A sum of squares for eight Majorana fermions with six couplings

The γᵢ are Hermitian, with γᵢγⱼ + γⱼγᵢ = 2δᵢⱼ, and act on 16 states, of both fermion parities. A string is a Hermitian product such as iγ₁γ₂, and squares to 1. Enclose the lowest eigenvalue E₀ of
  (a) H = −iγ₂γ₃ + 3iγ₅γ₆ + 3γ₁γ₂γ₆γ₇ + 2γ₂γ₄γ₇γ₈ − 3γ₃γ₄γ₅γ₈ − 2γ₃γ₄γ₆γ₇
  (b) H = −2iγ₂γ₃ − iγ₅γ₆ − γ₁γ₂γ₆γ₇ + 4γ₂γ₄γ₇γ₈ − 3γ₃γ₄γ₅γ₈ − 4γ₃γ₄γ₆γ₇
  (c) H = 2iγ₂γ₃ + iγ₅γ₆ + 2γ₁γ₂γ₆γ₇ − γ₂γ₄γ₇γ₈ + 2γ₃γ₄γ₅γ₈ + γ₃γ₄γ₆γ₇

Bounds are rounded outwards (lower ones down, upper ones up). Unless stated otherwise, percentages come from the rounded numbers as printed.

(a) Giving each term its own lowest eigenvalue, E₀ ≥ −14. The aim is to write the energy as a constant plus squares A†A, whose means cannot be negative. Take
  A₁ = 9 − iγ₂γ₃ + 3iγ₅γ₆ + 3γ₁γ₂γ₆γ₇ − 3γ₃γ₄γ₅γ₈ − 2γ₃γ₄γ₆γ₇
    A₁² = 113 − 18iγ₂γ₃ + 54iγ₅γ₆ + 54γ₁γ₂γ₆γ₇ − 54γ₃γ₄γ₅γ₈ − 36γ₃γ₄γ₆γ₇ + 6γ₂γ₃γ₅γ₆ − 18γ₁γ₂γ₃γ₄γ₅γ₆γ₇γ₈ + 12γ₁γ₂γ₃γ₄ − 12γ₅γ₆γ₇γ₈
  A₂ = 6iγ₂γ₃ + iγ₅γ₆ − 6iγ₃γ₄γ₇γ₈
    A₂†A₂ = 73 − 12γ₂γ₃γ₅γ₆ + 72γ₂γ₄γ₇γ₈
Let W = 2A₁² + A₂†A₂, and compare it with the energy term by term:
operator | coefficient in W | in 36H
iγ₂γ₃ | 2·(−18) = −36 | −36
iγ₅γ₆ | 2·54 = 108 | 108
γ₁γ₂γ₆γ₇ | 2·54 = 108 | 108
γ₂γ₄γ₇γ₈ | 72 | 72
γ₃γ₄γ₅γ₈ | 2·(−54) = −108 | −108
γ₃γ₄γ₆γ₇ | 2·(−36) = −72 | −72
γ₂γ₃γ₅γ₆ | 2·6 − 12 = 0 | 0
γ₁γ₂γ₃γ₄γ₅γ₆γ₇γ₈ | 2·(−18) = −36 | 0
γ₁γ₂γ₃γ₄ | 2·12 = 24 | 0
γ₅γ₆γ₇γ₈ | 2·(−12) = −24 | 0
1 | 2·113 + 73 = 299 | 0
So 36H = W − 299 + 36γ₁γ₂γ₃γ₄γ₅γ₆γ₇γ₈ − 24γ₁γ₂γ₃γ₄ + 24γ₅γ₆γ₇γ₈. As ⟨W⟩ ≥ 0 and no string's mean exceeds 1 in size, E₀ ≥ (−299 − 36 − 24 − 24)/36 = −383/36 ≥ −10.6389.

For an upper bound, start from the state with γ₁γ₂γ₆γ₇ = γ₂γ₄γ₇γ₈ = −1, γ₃γ₄γ₆γ₇ = γ₃γ₄γ₅γ₈ = 1. With c = cos θ and s = sin θ, U = exp(iθG/2) has U†PU = cP + i·sPG if P anticommutes with G. Apply U for
  G = γ₃γ₄γ₆γ₈, c₁ = 12/13, s₁ = 5/13
Only products of the fixed strings have nonzero means in the starting state, so ⟨iγ₂γ₃⟩ = 0, ⟨iγ₅γ₆⟩ = −s₁ = −5/13, ⟨γ₁γ₂γ₆γ₇⟩ = −c₁ = −12/13, ⟨γ₂γ₄γ₇γ₈⟩ = −1, ⟨γ₃γ₄γ₅γ₈⟩ = ⟨γ₃γ₄γ₆γ₇⟩ = c₁ = 12/13. This gives ⟨H⟩ = 3·(−5/13) + 3·(−12/13) + 2·(−1) − 3·(12/13) − 2·(12/13) = −137/13 ≤ −10.5384.

Hence −10.6389 ≤ E₀ ≤ −10.5384, a gap of 0.95% of the trial energy's depth below the spectrum's mean (at 0). Numerically (uncertified) E₀ ≈ −10.6160, so the upper bound has 77% of the slack. Of the unrounded lower bound's slack in the ground state, in shares rounded to add up, the squares in turn hold 65%, 35%, and the leftover terms 0%.

(b) Term by term, E₀ ≥ −15. Take
  A₁ = 4 + 12γ₂γ₄γ₇γ₈ + iγ₁γ₂γ₅γ₇ − 2iγ₃γ₄γ₇γ₈ + 3γ₂γ₃γ₅γ₇ − 4γ₂γ₃γ₆γ₈
    A₁†A₁ = 190 + 96γ₂γ₄γ₇γ₈ + 24γ₂γ₃γ₅γ₇ − 32γ₂γ₃γ₆γ₈ − 48iγ₂γ₃ − 72γ₃γ₄γ₅γ₈ − 96γ₃γ₄γ₆γ₇ + 6iγ₁γ₃ − 8iγ₁γ₃γ₅γ₆γ₇γ₈ − 24γ₅γ₆γ₇γ₈
  A₂ = 8 − 3iγ₅γ₆ + 2iγ₁γ₂γ₅γ₇ − 3γ₂γ₃γ₅γ₇ + 4γ₂γ₃γ₆γ₈
    A₂†A₂ = 102 − 48iγ₅γ₆ − 48γ₂γ₃γ₅γ₇ + 64γ₂γ₃γ₆γ₈ − 12γ₁γ₂γ₆γ₇ − 12iγ₁γ₃ + 16iγ₁γ₃γ₅γ₆γ₇γ₈ − 24γ₅γ₆γ₇γ₈
Let W = 2A₁†A₁ + A₂†A₂:
operator | in W | in 48H
iγ₂γ₃ | 2·(−48) = −96 | −96
iγ₅γ₆ | −48 | −48
γ₁γ₂γ₆γ₇ | −12 | −48
γ₂γ₄γ₇γ₈ | 2·96 = 192 | 192
γ₃γ₄γ₅γ₈ | 2·(−72) = −144 | −144
γ₃γ₄γ₆γ₇ | 2·(−96) = −192 | −192
γ₂γ₃γ₅γ₇ | 2·24 − 48 = 0 | 0
γ₂γ₃γ₆γ₈ | 2·(−32) + 64 = 0 | 0
iγ₁γ₃ | 2·6 − 12 = 0 | 0
iγ₁γ₃γ₅γ₆γ₇γ₈ | 2·(−8) + 16 = 0 | 0
γ₅γ₆γ₇γ₈ | 2·(−24) − 24 = −72 | 0
1 | 2·190 + 102 = 482 | 0
So 48H = W − 482 − 36γ₁γ₂γ₆γ₇ + 72γ₅γ₆γ₇γ₈. Thus E₀ ≥ (−482 − 36 − 72)/48 = −295/24 ≥ −12.2917.

For an upper bound, start from the state with γ₁γ₂γ₆γ₇ = γ₃γ₄γ₆γ₇ = γ₃γ₄γ₅γ₈ = 1, γ₂γ₄γ₇γ₈ = −1. Apply U for
  G = γ₁γ₃γ₆γ₇, c₁ = 40/41, s₁ = −9/41
Then ⟨iγ₂γ₃⟩ = −s₁ = 9/41, ⟨iγ₅γ₆⟩ = 0, ⟨γ₁γ₂γ₆γ₇⟩ = ⟨γ₃γ₄γ₅γ₈⟩ = ⟨γ₃γ₄γ₆γ₇⟩ = c₁ = 40/41, ⟨γ₂γ₄γ₇γ₈⟩ = −c₁ = −40/41. This gives ⟨H⟩ = −2·(9/41) − 40/41 + 4·(−40/41) − 3·(40/41) − 4·(40/41) = −498/41 ≤ −12.1463.

Hence −12.2917 ≤ E₀ ≤ −12.1463, a gap of 1.2% of the trial energy's depth below the spectrum's mean (at 0). Numerically E₀ ≈ −12.2320, so the upper bound has 59% of the slack. The squares hold 56%, 16%, and the leftover terms 28%.

(c) Term by term, E₀ ≥ −9. Take
  A₁ = 6 + 2iγ₂γ₃ + iγ₅γ₆ + 2γ₁γ₂γ₆γ₇ − γ₂γ₄γ₇γ₈ + 2γ₃γ₄γ₅γ₈ + γ₃γ₄γ₆γ₇
    A₁² = 51 + 24iγ₂γ₃ + 12iγ₅γ₆ + 24γ₁γ₂γ₆γ₇ − 12γ₂γ₄γ₇γ₈ + 24γ₃γ₄γ₅γ₈ + 12γ₃γ₄γ₆γ₇ − 4γ₂γ₃γ₅γ₆ − 2iγ₂γ₄γ₅γ₆γ₇γ₈ − 4γ₁γ₄γ₆γ₈ + 8γ₁γ₂γ₃γ₄γ₅γ₆γ₇γ₈ − 4γ₁γ₂γ₃γ₄ + 4γ₂γ₃γ₅γ₇ − 2γ₂γ₃γ₆γ₈ − 4γ₅γ₆γ₇γ₈
  A₂ = 2 − 8iγ₂γ₄γ₅γ₈ − 5iγ₃γ₄γ₆γ₈ + 6iγ₃γ₄γ₇γ₈ + 4γ₂γ₃γ₅γ₇ + 5γ₅γ₆γ₇γ₈
    A₂†A₂ = 170 − 80γ₂γ₃γ₅γ₇ + 20γ₅γ₆γ₇γ₈ + 80γ₂γ₃γ₅γ₆ + 40iγ₂γ₄γ₅γ₆γ₇γ₈ + 40γ₂γ₃γ₆γ₈
Let W = 20A₁² + A₂†A₂:
operator | in W | in 240H
iγ₂γ₃ | 20·24 = 480 | 480
iγ₅γ₆ | 20·12 = 240 | 240
γ₁γ₂γ₆γ₇ | 20·24 = 480 | 480
γ₂γ₄γ₇γ₈ | 20·(−12) = −240 | −240
γ₃γ₄γ₅γ₈ | 20·24 = 480 | 480
γ₃γ₄γ₆γ₇ | 20·12 = 240 | 240
γ₂γ₃γ₅γ₆ | 20·(−4) + 80 = 0 | 0
iγ₂γ₄γ₅γ₆γ₇γ₈ | 20·(−2) + 40 = 0 | 0
γ₁γ₄γ₆γ₈ | 20·(−4) = −80 | 0
γ₁γ₂γ₃γ₄γ₅γ₆γ₇γ₈ | 20·8 = 160 | 0
γ₁γ₂γ₃γ₄ | 20·(−4) = −80 | 0
γ₂γ₃γ₅γ₇ | 20·4 − 80 = 0 | 0
γ₂γ₃γ₆γ₈ | 20·(−2) + 40 = 0 | 0
γ₅γ₆γ₇γ₈ | 20·(−4) + 20 = −60 | 0
1 | 20·51 + 170 = 1190 | 0
So 240H = W − 1190 + 80γ₁γ₄γ₆γ₈ − 160γ₁γ₂γ₃γ₄γ₅γ₆γ₇γ₈ + 80γ₁γ₂γ₃γ₄ + 60γ₅γ₆γ₇γ₈. Thus E₀ ≥ (−1190 − 80 − 160 − 80 − 60)/240 = −157/24 ≥ −6.5417.

For an upper bound, start from the state with γ₁γ₂γ₆γ₇ = γ₃γ₄γ₆γ₇ = γ₃γ₄γ₅γ₈ = −1, γ₂γ₄γ₇γ₈ = 1. Apply U in turn for
  G = γ₁γ₃γ₆γ₇, c₁ = 24/25, s₁ = −7/25
  G = γ₁γ₂γ₅γ₇, c₂ = 40/41, s₂ = 9/41
Then ⟨iγ₂γ₃⟩ = s₁c₂ = −56/205, ⟨iγ₅γ₆⟩ = −c₁s₂ = −216/1025, ⟨γ₁γ₂γ₆γ₇⟩ = ⟨γ₃γ₄γ₅γ₈⟩ = ⟨γ₃γ₄γ₆γ₇⟩ = −c₁c₂ = −192/205, ⟨γ₂γ₄γ₇γ₈⟩ = c₁ = 24/25. This gives ⟨H⟩ = 2·(−56/205) − 216/1025 + 2·(−192/205) − 24/25 + 2·(−192/205) − 192/205 = −32/5 = −6.4.

Hence −6.5417 ≤ E₀ ≤ −6.4, a gap of 2.2% of the trial energy's depth below the spectrum's mean (at 0). Numerically E₀ ≈ −6.4772, so the upper bound has 54% of the slack. The squares hold 29%, 26%, and the leftover terms 45%.